The one-dimensional soft-Coulomb model of [Be–Li]³⁺

Four electrons on a continuous line repel by w(r) = 1/√(r² + 1), in atomic units. Fixed nuclei of charges 4 and 3 at x = −1 and 1 attract each with v(x) = −4/√((x + 1)² + 1) − 3/√((x − 1)² + 1). E is the lowest singlet, and E′ the lowest triplet. Nuclear repulsion is not included.

Bounds, including those on v and orbital energies, are rounded outwards (lower ones down, upper ones up). Gaps come from the printed numbers.

Cutting the line at ±9 with Neumann conditions can only lower E, and v ≥ −0.795 outside. With one, two, three or four electrons out there, their repulsion dropped and the rest bounded as below, the energy is at least −11.682 − 0.795 = −12.477, −8.849 − 2 × 0.795 = −10.439, −4.799 − 3 × 0.795 = −7.184 or −4 × 0.795 = −3.180. So a lower bound for |x| < 9 holds on the whole line, up to −12.477.

At the nuclei, v(−1) = −4 − 3/√5 = −5.342 and v(1) = −4/√5 − 3 = −4.789. Inside the cuts, orbitals 1 to 6 have energies of at least −4.799, −3.979, −3.034, −2.309, −1.780, −1.400. Dropping w gives E ≥ −2 × 4.799 − 2 × 3.979 = −17.556.

A preliminary trial state gives E ≤ −13.9. Bazley's inequality w ≥ P[P(w + c)⁻¹P]⁻¹P − c holds for any projection P and shift c > 0. If P keeps the orbital products with energy under the cutoff −13.9 + 6c, all others stay at or above −13.9, and a finite matrix gives the bound. Projected singly, the pairs in the orbitals (1,1,2,2), even or odd under exchange, would trade means for harmonic means:
pair | number | ⟨w⟩ | 1/⟨1/(w + 0.1)⟩ − 0.1
(1,1) even | 1 | 0.770 | 0.720
(1,2) odd | 3 | 0.651 − 0.118 ≈ 0.533 | 0.496
(1,2) even | 1 | 0.651 + 0.118 ≈ 0.769 | 0.715
(2,2) even | 1 | 0.645 | 0.552
First order is about −17.556 + 0.770 + 3 × 0.533 + 0.769 + 0.645 ≈ −13.773. The cutoff −13.3 keeps 37 singlets and gives −13.919. The best trial state's main configurations in the first eight orbitals have these uncertified weights.
orbitals | energy | in that matrix's lowest state | in the best trial state
(1,1,2,2) | −2 × 4.799 − 2 × 3.979 = −17.556 | 0.9222 | 0.9188
(1,1,2,4) | −2 × 4.799 − 3.979 − 2.309 = −15.886 | 0.0380 | 0.0399
(1,2,2,3) | −4.799 − 2 × 3.979 − 3.034 = −15.791 | 0.0324 | 0.0330
(1,1,2,3) | −2 × 4.799 − 3.979 − 3.034 = −16.611 | 0.0039 | 0.0039
(1,1,3,3) | −2 × 4.799 − 2 × 3.034 = −15.666 | 0.0030 | 0.0033
(1,1,2,6) | −2 × 4.799 − 3.979 − 1.400 = −14.977 | 0.0002 | 0.0002
all others | – | 0.0003 | 0.0009

Rayleigh–Ritz with walls at ±9 gives upper bounds, and gaps are relative to w's effect, 3.65.
c | cutoff | Neumann states | lower | upper | gap | time
0.1 | −13.3 | 37 | −13.919 | −13.900 | 0.52% | 0.10 s
0.3 | −12.1 | 90 | −13.9084 | −13.9017 | 0.18% | 0.16 s
0.7 | −9.7 | 401 | −13.9039 | −13.9023 | 0.044% | 0.40 s
1 | −7.9 | 968 | −13.90309 | −13.90250 | 0.016% | 1.3 s
So −13.90309 ≤ E ≤ −13.90250. Removing electrons in turn (the least spin is lowest, by Lieb–Mattis) leaves [Be–Li]⁴⁺ in [−11.68077, −11.68044], costing 2.22173 to 2.22265, then [Be–Li]⁵⁺ in [−8.84828, −8.84826], costing 2.83216 to 2.83251, then [Be–Li]⁶⁺ in [−4.79842, −4.79841], costing 4.04984 to 4.04987.

The same method encloses the other state.
state | bound without w (inside the cuts) | main orbitals and weight | lower | upper | minus E
lowest triplet | −16.611 | (1,1,2,3), 89% | −13.2082 | −13.2065 | [0.69430, 0.69659]

Moving the two nuclei gives:
distance | nuclear repulsion | that plus E | E′ − E
1 | 12w(1) = 8.4853 | [−6.71658, −6.71563] | [0.71362, 0.71686]
1.5 | 12w(1.5) = 6.6564 | [−7.9141, −7.9123] | [0.7105, 0.7144]
2 | 12w(2) = 5.366563 | [−8.53653, −8.53593] | [0.69430, 0.69659]
2.5 | 12w(2.5) = 4.4567 | [−8.8321, −8.8308] | [0.6636, 0.6679]
3.5 | 12w(3.5) = 3.2967 | [−9.0439, −9.0414] | [0.5914, 0.5967]
The total falls at each step outwards.